Supersymmetric fermions on a pentagon

Spinless fermions may not occupy both ends of a bond, and the bonds are 1–2, 1–5, 2–3, 3–4, 4–5. Pᵢ projects on the states with all neighbours of i empty, and H = Σᵢ λᵢ²Pᵢ + Σ λᵢλⱼ(Pᵢc†ᵢcⱼPⱼ + h.c.), the second sum over bonds. Find the lowest eigenvalue E₀, and the particle numbers N at which it occurs, for
  (a) λ = (1, 1, 1, 1, 1)
  (b) λ = (1, 1, 1, 2, 2)
  (c) λ = (1, 2, 1, 1, 1)

(a) Q = Σ λᵢcᵢPᵢ has Q² = 0 and QQ† + Q†Q = H. So H ≥ 0, and Q pairs every state of positive energy with one of the other parity. Counting configurations by N gives Witten's index 1 − 5 + 5 = 1, so E₀ = 0. With kets listing the occupied sites, created in ascending order, Q|i⟩ = λᵢ|∅⟩ and
  Q|13⟩ = −|1⟩ + |3⟩; Q|14⟩ = −|1⟩ + |4⟩; Q|24⟩ = −|2⟩ + |4⟩; Q|25⟩ = −|2⟩ + |5⟩; Q|35⟩ = −|3⟩ + |5⟩
On N = 1 to 2, Q has the ranks 1, 4, whatever the λ, as rescaling each ket by the product of its λᵢ shows. A sector has as many zero-energy states as configurations, minus the ranks of Q into it and out of it. At N = 2 the number of zero-energy states is 5 − 4 = 1, namely |13⟩ − |14⟩ + |24⟩ − |25⟩ + |35⟩. On that state Q gives the coefficients −1 + 1 on |1⟩, −1 + 1 on |2⟩, 1 − 1 on |3⟩, −1 + 1 on |4⟩, −1 + 1 on |5⟩, and Q† finds no free site. All these sums vanish. So E₀ = 0, and it occurs only at N = 2.

(b) Now
  Q|13⟩ = −|1⟩ + |3⟩; Q|14⟩ = −2|1⟩ + |4⟩; Q|24⟩ = −2|2⟩ + |4⟩; Q|25⟩ = −2|2⟩ + |5⟩; Q|35⟩ = −2|3⟩ + |5⟩
On N = 1 to 2, Q has the ranks 1, 4. At N = 2 the number of zero-energy states is 5 − 4 = 1, namely 2|13⟩ − |14⟩ + |24⟩ − |25⟩ + |35⟩. On that state Q gives the coefficients −2 + 2 on |1⟩, −2 + 2 on |2⟩, 2 − 2 on |3⟩, −1 + 1 on |4⟩, −1 + 1 on |5⟩, and Q† finds no free site. All these sums vanish. So E₀ = 0, and it occurs only at N = 2.

(c) Now
  Q|13⟩ = −|1⟩ + |3⟩; Q|14⟩ = −|1⟩ + |4⟩; Q|24⟩ = −|2⟩ + 2|4⟩; Q|25⟩ = −|2⟩ + 2|5⟩; Q|35⟩ = −|3⟩ + |5⟩
On N = 1 to 2, Q has the ranks 1, 4. At N = 2 the number of zero-energy states is 5 − 4 = 1, namely 2|13⟩ − 2|14⟩ + |24⟩ − |25⟩ + 2|35⟩. On that state Q gives the coefficients −2 + 2 on |1⟩, −1 + 1 on |2⟩, 2 − 2 on |3⟩, −2 + 2 on |4⟩, −2 + 2 on |5⟩, and Q† finds no free site. All these sums vanish. So E₀ = 0, and it occurs only at N = 2.